Ising model on the oblique lattice, with J₁, J₂, J₃, J₅′ and J₆

The infinite oblique lattice consists of the integer points (x, y), with metric R² = 3x² + 2xy + 4y². Each site has a spin σ = ±1, and H = Σ J σᵢσⱼ, counting each pair once, with couplings labelled by symmetry class.

class | R² | example | pairs per site
1 | 3 | (0,0) to (1,0) | 1
2 | 4 | (0,0) to (0,1) | 1
3 | 5 | (1,0) to (0,1) | 1
5′ | 12 | (0,0) to (2,0), a site at its midpoint | 1
6 | 15 | (1,0) to (0,2) | 1

Bound the ground-state energy per site, E₀, for (J₁, J₂, J₃, J₅′, J₆) = (10, −10, −3, 3, −10), (3, 1, 2, 3, 2), (−4, 3, −2, 1, 1), (5, −5, −4, 4, 1) and (4, −2, −1, −1, −1).

With spatial averages C = ⟨σᵢσⱼ⟩, the energy per site is E = J₁C₁ + J₂C₂ + J₃C₃ + J₅′C₅′ + J₆C₆. An inequality that holds in every state of a small cluster can be averaged over all the cluster's symmetry images. That makes it a linear constraint on these moments in any configuration, periodic or not. Below, a, b, c, … are the values on a cluster's sites, in order, and brackets give the classes of their pairs. Each step adds a constraint that the last optimum violates, and minimizes E again. The steps were picked from a wider search, with the final certificate known.

For (10, −10, −3, 3, −10), E = 10C₁ − 10C₂ − 3C₃ + 3C₅′ − 10C₆. Term by term, E ≥ −36 at the moments (C₁, C₂, C₃, C₅′, C₆) = (−1, 1, 1, −1, 1).
On the triangle a (0,0), b (1,0), c (0,1) [ab in class 1; ac in 2; bc in 3], ⟨(a+b−c)²⟩ = 3 + 2C₁ − 2C₂ − 2C₃ ≥ 1, as the sum is odd, so L₁ = 1 + C₁ − C₂ − C₃ ≥ 0. It was −2 at the last optimum; now linear programming gives E ≥ −30 at (−1, 1, −1, −1, 1).
On the triangle a (1,0), b (0,1), c (0,2) [bc in 2; ab in 3; ac in 6], (a+b−c)² ≥ 1 gives L₂ = 1 − C₂ + C₃ − C₆ ≥ 0. It was −2; now E ≥ −23 at (−1, 0, 0, −1, 1).
On (0,0), (1,0), (2,0) [ab, bc in 1; ac in 5′], (a+b+c)² ≥ 1 gives L₃ = 1 + 2C₁ + C₅′ ≥ 0. It was −2; now E ≥ −39/2 at (0, 1/2, 1/2, −1, 1).
The certificate is E + 39/2 = (13/2)L₁ + (7/2)L₂ + (7/4)L₃ + (5/4)(1 + C₅′) + (13/2)(1 − C₆), in which no term is negative. From above, a search of periodic cells suggests σ = −1 only where 2x + y ≡ 0, 1, 2, 3 mod 8 (8-site cell). Per cell 4 of 8, 2 of 8, 2 of 8, 8 of 8 and 0 of 8 pairs are antiparallel, which matches the optimum, so E₀ = −39/2.
Relative to the ordering energy (a uniformly random configuration’s energy minus this one’s), 39/2, the gap went 85%, 54%, 18%, 0, and dropping one constraint reopens it to 54% (L₁), 23% (L₂) or 18% (L₃). For general couplings the multipliers are (−J₂ − J₃)/2 on L₁, (J₃ − J₂)/2 on L₂, (2J₁ + J₂ + J₃)/4 on L₃, (4J₅′ − 2J₁ − J₂ − J₃)/4 on (1 + C₅′) and (J₂ − J₃ − 2J₆)/2 on (1 − C₆). Varying J₅′ alone, the proof holds for J₅′ ≥ 7/4. Below 7/4 the structure is beaten by σ = −1 only where 2x + y ≡ 0, 1 mod 4 (4-site cell), with moments (−1, 0, 0, 1, 1).

For (3, 1, 2, 3, 2), E = 3C₁ + C₂ + 2C₃ + 3C₅′ + 2C₆. With L₁ to L₃, E ≥ −8 at (0, −1, −1, −1, −1).
On the sites of L₂, (a+b+c)² ≥ 1 gives L₄ = 1 + C₂ + C₃ + C₆ ≥ 0. It was −2; now E ≥ −6 at (0, 1, −1, −1, −1).
On the sites of L₁, (b+c−a)² ≥ 1 gives L₅ = 1 − C₁ − C₂ + C₃ ≥ 0. It was −1; now E ≥ −11/2 at (0, 1/2, −1/2, −1, −1).
The certificate is E + 11/2 = (7/4)L₃ + (3/2)L₄ + (1/2)L₅ + (5/4)(1 + C₅′) + (1/2)(1 + C₆). Take σ = −1 only where 2x − y ≡ 0, 1, 2, 3 mod 8 (8-site cell). Per cell 4 of 8, 2 of 8, 6 of 8, 8 of 8 and 8 of 8 pairs are antiparallel, which matches the optimum, so E₀ = −11/2.
Relative to the ordering energy, 11/2, the gap went 45%, 9.1%, 0, and dropping one constraint reopens it to 64% (L₃), 45% (L₄) or 9.1% (L₅). As C₁ = (1/2)L₃ − (1/2)(1 + C₅′), any configuration within ε of E₀ has −(2/5)ε ≤ C₁ ≤ (2/7)ε.

For (−4, 3, −2, 1, 1), E = −4C₁ + 3C₂ − 2C₃ + C₅′ + C₆. With L₁ to L₅, E ≥ −11 at (1, −1, 1, −1, −1).
On the sites of L₁, (a−b+c)² ≥ 1 gives L₆ = 1 − C₁ + C₂ − C₃ ≥ 0. It was −2; now E ≥ −6 at (1, 0, 0, −1, −1).
On the sites of L₃, (a−b+c)² ≥ 1 gives L₇ = 1 − 2C₁ + C₅′ ≥ 0. It was −2; now E ≥ −9/2 at (0, −1/2, 1/2, −1, −1).
The certificate is E + 9/2 = (1/2)L₄ + (5/2)L₆ + (3/4)L₇ + (1/4)(1 + C₅′) + (1/2)(1 + C₆). Take σ = −1 only where 2x − y ≡ 0, 1, 3, 6 mod 8 (8-site cell). Per cell 4 of 8, 6 of 8, 2 of 8, 8 of 8 and 8 of 8 pairs are antiparallel, which matches the optimum, so E₀ = −9/2.
Relative to the ordering energy, 9/2, the gap went 144%, 33%, 0, and dropping one constraint reopens it to 11% (L₄), 100% (L₆) or 33% (L₇). For general couplings the multipliers are (J₂ + J₃)/2 on L₄, (J₂ − J₃)/2 on L₆, (J₃ − 2J₁ − J₂)/4 on L₇, (2J₁ + J₂ − J₃ + 4J₅′)/4 on (1 + C₅′) and (2J₆ − J₂ − J₃)/2 on (1 + C₆). Varying J₆ alone, the proof holds for J₆ ≥ 1/2. Below 1/2 the structure is beaten by σ = −1 only where x + 2y ≡ 0, 1 mod 4 (4-site cell), with moments (0, −1, 0, −1, 0).

For (5, −5, −4, 4, 1), E = 5C₁ − 5C₂ − 4C₃ + 4C₅′ + C₆. With L₁ to L₇, E ≥ −10 at (0, 1, 0, −1, −1).
On the sites of L₂, (a−b+c)² ≥ 1 gives L₈ = 1 − C₂ − C₃ + C₆ ≥ 0. It was −1; now E ≥ −9 at (0, 1, 0, −1, 0).
The certificate is E + 9 = 3L₁ + L₃ + L₈ + (1 − C₂) + 3(1 + C₅′). Take σ = −1 only where x ≡ 0, 1 mod 4 (4-site cell). Per cell 2 of 4, 0 of 4, 2 of 4, 4 of 4 and 2 of 4 pairs are antiparallel, which matches the optimum, so E₀ = −9.
Relative to the ordering energy, 9, the gap went 11%, 0, and dropping one constraint reopens it to 33% (L₁), 22% (L₃) or 11% (L₈). The simpler choice of σ = −1 only where x ≡ 0 mod 2 (2-site cell) has moments (−1, 1, −1, 1, −1), so the certificate's nonzero term is 1 + C₅′ = 2, and it lies 3·2 = 6 above the lower bound.

For (4, −2, −1, −1, −1), E = 4C₁ − 2C₂ − C₃ − C₅′ − C₆. With L₁ to L₈, E ≥ −6 at (−1, 0, 0, 1, 1).
The certificate is E + 6 = (3/2)L₁ + (1/2)L₂ + (5/2)(1 + C₁) + (1 − C₅′) + (1/2)(1 − C₆). Take σ = −1 only where 2x + y ≡ 0, 1 mod 4 (4-site cell). Per cell 4 of 4, 2 of 4, 2 of 4, 0 of 4 and 0 of 4 pairs are antiparallel, which matches the optimum, so E₀ = −6.
Relative to the ordering energy, 6, dropping one constraint reopens the gap to 50% (L₁) or 17% (L₂). As C₂ = −(1/2)L₁ − (1/2)L₂ + (1/2)(1 + C₁) + (1/2)(1 − C₆), any configuration within ε of E₀ has −ε ≤ C₂ ≤ ε.

The searches whose results were kept took 0.4 s.